The vertical singlet–triplet gap of CP⁺, by partitioning

CP⁺ has a bond of 1.62 Å, with z pointing from C to P. Ĥ is the Coulomb Hamiltonian of 8 electrons (12 more are frozen) in 8 orbitals: 5σ² 6σ² 2π³ 7σ¹ of Hartree–Fock (ROHF) in cc-pVTZ, and the 3 virtual combinations closest to the STO-3G space. Its rounded integrals define a finite-basis problem, not the continuum one. Energies are in mEh, with totals counted from E(ROHF) = −378.132 Eh. The spin-averaged Fock levels are 5σ −1253 (53% on C), 6σ −859 (83% on P), 2π −682/−511, 7σ −539 (91% on C), 3π −135/−131 and 8σ 273 (61% on P). Percentages are uncertified weights of orbitals on atoms and, below, of vectors in excitations i → a of the ROHF determinant (only the largest are listed). The active orbitals are then relaxed to minimize the mean energy of the two states below (CASSCF), and keep their names.

Bound G = E(triplet) − E(singlet) between the lowest states of each spin in these orbitals (labels in C₂v), from growing sets of perturbatively selected configurations. Bounds are rounded outwards. Widths are taken from the printed bounds; other table entries, intermediate steps and diagnostics use unrounded values.

As an exception, the bounds on G come from the printed bounds on the two energies. The Ritz bound U is rounded up.

Each set starts from the heaviest configuration in its spin's lowest state, as found by an untimed diagonalization. The kept configurations give a Ritz bound U, with residual r. Replacing Ĥ's block among the others by anything smaller gives a lower bound, as a small Schur complement. Two choices are a flat floor q, and a scaled diagonal U + κ(D − U), with D each configuration's mean energy. The best q and κ are found from that whole block, and proved by Cholesky factorizations. For small r, the scaled bound is usually about U − e₂/κ, where e₂ = Σr²/(D − U) is the second-order correction.

The singlet (492 ¹A₁ states) starts from 7σ → 2π. Left outside is a state that is 82% 2π → 7σ, too low for a useful κ. With a residual norm of 431.04 and q = −6, the flat bound is 77.18 − √(83.18² + 431.04²) ≈ −361.9.
kept | ms | U | ‖r‖ | q | flat bound | e₂ | κ | scaled bound | state that limits κ
1 | 52 | 160.4 | 431 | −6 | −361.9 | – | – | – | 82% 2π → 7σ
5 | 57 | 69.7 | 349 | 6 | −409.2 | – | – | – | 71% 2π → 7σ
18 | 120 | 0.0 | 282 | 10 | −351.3 | 66.8 | 0.02 | −343.0 | 71% 2π → 7σ
45 | 84 | −48.4 | 195 | 14 | −527.1 | 24.3 | 0.15 | −425.1 | 68% 2π → 7σ
104 | 130 | −65.1 | 138 | 307 | −489.4 | 10.7 | 0.51 | −208.7 | 39% 2π² → 7σ 3π
221 | 200 | −74.3 | 68.3 | 574 | −83.8 | 2.08 | 0.67 | −77.9 | 15% 6σ² 2π → 7σ 8σ²
With 104 kept, the scaled bound is 130 under the uncertified −76.598, and the flat one 410. Plain U − e₂ is no bound: with 18 kept it gives −66.8, above that −76.598.

The triplet (592 ³B₂ states) starts from ROHF's occupations. Its largest second-order terms are 69.4 (2π² → 3π²), 16.5 (5σ 2π → 3π 8σ) and 13.9 (6σ 2π → 3π 8σ). With a residual norm of 344.17 and q = 52, the flat bound is 29.47 − √(22.53² + 344.17²) ≈ −315.5.
kept | ms | U | ‖r‖ | q | flat bound | e₂ | κ | scaled bound | state that limits κ
1 | 160 | 7.0 | 344 | 52 | −315.5 | 153 | 0.11 | −290.5 | 37% 6σ → 7σ
5 | 170 | −39.9 | 256 | 55 | −262.4 | 61.3 | 0.19 | −215.7 | 42% 6σ → 7σ
18 | 160 | −57.6 | 226 | 67 | −235.6 | 44.0 | 0.24 | −186.3 | 47% 6σ → 7σ
50 | 140 | −82.8 | 168 | 139 | −302.9 | 19.7 | 0.47 | −182.6 | 48% 6σ → 7σ
124 | 170 | −98.9 | 91.1 | 157 | −195.2 | 4.55 | 0.54 | −108.6 | 32% 6σ 2π → 7σ 3π
270 | 360 | −102.1 | 50.7 | 368 | −108.6 | 1.25 | 0.58 | −104.5 | 49% 6σ 2π → 7σ 3π
With 124 kept, the scaled bound is 5.1 under the uncertified −103.521, and the flat one 92. Plain U − e₂ is no bound: with 5 kept it gives −101.2, above that −103.521. Ignoring the signs outside the kept 124, as Gershgorin's discs do, would cut κ from 0.54 to −0.32.

Factorizations show that no other symmetry of either spin in this space falls below its bound. Row by row, with the better lower bound, G lies in [−450.9, 368.9], [−285.4, 369.3], [−186.3, 285.4], [−134.2, 342.3], [−43.5, 109.8] and [−30.2, −24.2]. The last is [−0.83, −0.65] eV, with a width of 22% of the uncertified |G| = 26.92 mEh. In this space the triplet is lower, as row 6 is the first to show.

Varying C–P, with new orbitals and about 45% kept:
C–P | singlet | energy | triplet | energy | G
1.40 Å | ¹A₁, 50% 7σ → 2π | [−40.1, −38.1] | ³B₂, 91% ROHF's occupations | [−38.8, −37.4] | [−0.7, 2.7]
1.62 Å | ¹A₁, 50% 7σ → 2π | [−77.9, −74.3] | ³B₂, 86% ROHF's occupations | [−104.5, −102.1] | [−30.2, −24.2]
1.90 Å | ¹B₁, 50% other fillings of 2π³ | [−48.6, −45.7] | ³B₂, 63% ROHF's occupations | [−79.3, −74.1] | [−33.6, −25.5]
2.20 Å | ¹A₁, 40% 2π → 7σ | [−121.4, −11.0] | ³A₂, 38% 2π² → 7σ 3π | [−37.2, −32.7] | [−26.2, 88.7]
2.60 Å | ¹A₂, 28% 2π → 7σ | [14.3, 27.8] | ³A₂, 34% 2π² → 7σ 3π | [8.7, 15.7] | [−19.1, 1.4]